Bounds on the spin states of a linear bridge between two t₂g⁵ ions

The cluster has eight orbitals and 14 electrons, with model parameters in eV:
- ions A and B: orbitals xz, yz and xy at ε = −9, with xz and yz raised by 1; U = 4, J = 0.6
- ligand L: orbitals x and y at ε = −6; U = 3, J = 0.6
Each atom has Σ εᵢnᵢ + U Σ nᵢ↑nᵢ↓, plus Kanamori's (U − 5J/2)nᵢnⱼ − 2J Sᵢ·Sⱼ + J(c†ᵢ↑c†ᵢ↓cⱼ↓cⱼ↑ + h.c.) for each pair of its orbitals. The hopping −t Σσ (c†ᵢσ cⱼσ + h.c.) has t = 0.6 for A(xz)–L(x), A(yz)–L(y), B(xz)–L(x) and B(yz)–L(y).

E(S) is this finite model's lowest energy with total spin S, measured from −40 eV, the rounded minimum without hopping. Which spin is lowest, and how much of the Hilbert space does a proof need?

Bounds are rounded outwards (lower ones down, upper ones up, after a tiny safety margin that can shift even round values). Unless stated otherwise, differences and percentages come from the printed numbers, and those marked ≤ are rounded up.

Write n(s) for an atom with n electrons and spin s. The atomic multiplets used below are
- A and B: 4(1) at −17.8; 4(0) at −16.6, −15.8 and −13.6; 5(1/2) at −14; 6(0) at −8
- L: 2(1) at −10.8; 2(0) at −9.6 and −8.4; 3(1/2) at −12; 4(0) at −12

Sort the states of spin S into classes by the multiplet on each atom, merging classes that differ by a symmetry of the bond pattern. If a state's parts have lengths xₖ, then ⟨H⟩ ≥ Σ fₖxₖ² − 2Σ τₖₗxₖxₗ, where fₖ is class k's atomic energy and τₖₗ, for l < k, is the norm of the hopping between two classes. So this comparison matrix's lowest eigenvalue bounds E(S) from below. H also conserves the parity of the electron count in each of {A(xz), L(x), B(xz)}, {A(yz), L(y), B(yz)}, A(xy) and B(xy), so each parity sector can have its own matrix, and E(S) is at least the least of their bounds. Numerically a lowest state lies in (even, even, even, even) for S = 0 and (odd, odd, even, even) for S = 1. There the matrix has seven classes for S = 0 and four classes for S = 1.

class | A L B | f | τ to earlier rows, S = 0 | τ to earlier rows, S = 1 | x² at the bound, S = 1 | true weight
1 | 5(1/2) 4(0) 5(1/2) | 0 | – | – | 0.976 | 0.976
2 | 6(0) 4(0) 4(1) | 2.2 | no such state | – | 0.003 | 0.003
3 | 6(0) 4(0) 4(0) | 3.4 | – | no such state | – | –
4 | 6(0) 4(0) 4(0) | 4.2 | – | no such state | – | –
5 | 6(0) 3(1/2) 5(1/2) | 6 | 0.849 to 1, 0.849 to 3, 0.768 to 4 | 0.849 to 1, 0.849 to 2 | 0.021 | 0.021
6 | 6(0) 4(0) 4(0) | 6.4 | 0.362 to 5 | no such state | – | –
7 | 6(0) 2(1) 6(0) | 13.2 | no such state | 1.20 to 5 | 0.0002 | 0.0002
8 | 6(0) 2(0) 6(0) | 14.4 | 1.20 to 5 | no such state | – | –
9 | 6(0) 2(0) 6(0) | 15.6 | 1.20 to 5 | no such state | – | –

With their entries unrounded, the matrices' lowest eigenvalues are at least −0.12908 and −0.12613. Next, keep all states below a cut in f. Alone they give an upper bound. Keeping their coupling to the rest, whose own block is replaced by floors from its comparison matrix, gives a lower bound. For S = 1 the cuts keep 4, 11, 15 and 27 of 28 states. The last row is a verified diagonalization, and the others took 0.09 s in all.

method | E(0) | E(1)
classes by charge alone | ≥ −0.1238 | ≥ −0.1262
classes by multiplet | ≥ −0.1291 | ≥ −0.1262
classes by multiplet and parity | ≥ −0.1291 | ≥ −0.1262
cut at 1 eV | [−0.130, 0.001] | [−0.127, 0.001]
cut at 3 eV | [−0.130, 0.001] | [−0.127, 0.001]
cut at 6 eV | [−0.130, 0.001] | [−0.127, 0.001]
cut at 10 eV | [−0.1238, −0.1216] | [−0.1262, −0.1238]
all states | [−0.12371, −0.12370] | [−0.12613, −0.12612]

For S = 1 the multiplet bound in the sector shown is tight to 10⁻⁶ eV before rounding. Finer classes needn't help: for S = 0, splitting the charge classes by multiplet lowers the bound. The ground state is a triplet, and the singlet is 2.41 to 2.43 meV higher. Given its upper bound, the rows down to classes by charge alone already exclude the other spin shown. Comparing the bounds by multiplet and parity with each other would wrongly favour S = 0.

With every hopping scaled, the bound by multiplet and parity and a numerical eigenvector give these brackets.

factor | E(0) | E(1) | width/|E(1)|
0.25 | [−0.00754, −0.00751] | [−0.00753, −0.00752] | ≤0.14%
0.5 | [−0.03056, −0.03023] | [−0.03040, −0.03039] | ≤0.04%
1.5 | [−0.317, −0.287] | [−0.29938, −0.29937] | ≤0.01%
2 | [−0.625, −0.531] | [−0.56428, −0.56427] | ≤0.01%